14 s and d bosons between the U(5), O(6) and SU(3) limits: the lowest L = 0 level

In the interacting boson model of a nucleus, 14 bosons occupy one s and five d states. With n_d the number of d bosons, d̃_m = (−1)^m d_(−m) and T_k = [d† × d̃] coupled to rank k,
H = 30 n_d − Q·Q + n_d², Q = d†s + s†d̃ − 0.8 (√7/2) T₂,
in units of the quadrupole strength. Bound E, the lowest energy with angular momentum L = 0.

After allowing for any numerical error, bounds are rounded outwards (lower ones down, upper ones up), and gaps come from the printed numbers. In the pair matrices, diagonal elements are rounded down, and the others away from zero.

Q = 0.2 Q′ + 0.8 Q″ mixes generators of O(6) and SU(3), so Q·Q = 0.2 Q′·Q′ + 0.8 Q″·Q″ − 0.28 T₂·T₂. In the labels σ of O(6) and τ of O(5), Q′·Q′ = σ(σ + 4) − τ(τ + 3), while Q″·Q″ = C/2 − 3L(L + 1)/8 with the SU(3) Casimir C = λ² + μ² + λμ + 3λ + 3μ, and T₂·T₂ = [4n_d(n_d + 5) − 4τ(τ + 3) + L(L + 1)]/14. So at L = 0, H = f − 0.2 σ(σ + 4) − 0.4 C, with f = 30.4 n_d + 1.08 n_d² + 0.12 τ(τ + 3), and E is at least the sum of the parts' minima. This L allows τ = 0, 3, 6, 9, 12 with n_d = τ, τ + 2, …, and f is least at n_d = 0, τ = 0. With σ ≤ 14 and C ≤ 28·31 (at λ = 28, μ = 0), E ≥ 0 − 50.4 − 347.2 ≥ −397.60. The first two parts both conserve τ, and together are tridiagonal in n_d, since σ(σ + 4) = 14·18 − P†P with P = d̃·d̃ − s². At τ = 0 the diagonal is (−14, 43.12, 112.08, 192.88, 285.52, 390, 506.32, 634.48) and the off-diagonal −0.2·(√1820, √3696, √4860, √4928, √3900, √2160, √476), with no eigenvalue below −15.28. Next, τ = 3 has none below 73.39, τ = 6 none below 187.74 and τ = 9 none below 327.30, nor does the remaining τ. So E ≥ −15.28 − 347.2 ≥ −362.48.

H is also a sum over 91 pairs, once one-body terms are shared among 13 partners. On the pair states (s², d²) of spin 0, (sd, d²) of spin 2 and d² of spin 4, the pair Hamiltonian, rounded so that its lowest eigenvalues can only fall, is [−0.7693, −4.4722; −4.4722, 4.203], [−0.1631, 2.9934; 2.9934, 6.923] and 5.803, with lowest eigenvalues ≥ −3.4, −1.2584 and 5.803. So E ≥ 91·(−3.4) ≥ −309.40. Fixing ⟨L·L⟩ = 0 gives −184.16. That optimum is no state, since its unrounded moments give ⟨|d†s − s†d̃|²⟩ ≈ −132 and ⟨T₃·T₃⟩ ≈ −13.

Squares of one-body operators can't be negative, so they can be subtracted from H first, as can any multiple of L·L, which vanishes in this sector. The best choice, rounded, is O₁†·O₁ + 0.8335 L·L, with O₁ = −0.339 d†s + 0.572 s†d̃ + 0.178 (√7/2) T₂. The pair matrices become [−0.8577, −3.605; −3.605, 13.2659], [−1.0636, 2.9158; 2.9158, 11.1195] and −1.7249, with lowest eigenvalues ≥ −1.7247, −1.7255 and −1.7249. So E ≥ 91·(−1.7255) ≥ −157.03. Unrounded, the bound is −156.97. Reoptimized, it falls to −161.84 without the squares of rank 2, while any other one kind can be left out to these digits.

The lowest L = 0 states of the three symmetry limits, and diagonalization (588 states), give upper bounds. The relaxations' moments are uncertified.
source | bound on E | ⟨n_d⟩ | ⟨n_d²⟩ | ⟨Q·Q⟩
U(5) vibrator | ≤ −69.99 | 0 | 0 | 70.00
O(6) γ-soft rotor | ≤ −52.00 | 6.07 | 40.73 | 274.74
SU(3) rotor | ≤ −26.75 | 8.99 | 84.12 | 380.51
diagonalization | ≤ −152.82 | 3.83 | 18.39 | 286.12
with squares (30 ms) | ≥ −156.97 | 3.69 | 18.72 | 286.31
pairs and L·L (20 ms) | ≥ −184.16 | 2.10 | 29.39 | 276.51
So −156.97 ≤ E ≤ −152.82, with the lower bound from the unrounded squares, which aren't printed. Relative to the quadrupole energy 286.12, the gaps are 86% for the separate Casimirs, 73% for the tridiagonal bound, 11% for pairs with ⟨L·L⟩ fixed and 1.5% with squares.

Two lower bounds and the upper bound, for even L up to 8:
L | tridiagonal | with squares | E ≤
0 | −362.48 | −156.97 | −152.82
2 | −333.91 | −151.97 | −146.37
4 | −299.86 | −140.28 | −132.19
6 | −260.37 | −121.89 | −110.91
8 | −215.48 | −96.79 | −82.93
E(2) − E(0) lies between 0.85 and 10.60, and the ratio [E(4) − E(0)]/[E(2) − E(0)] between 1.57 and 24.28.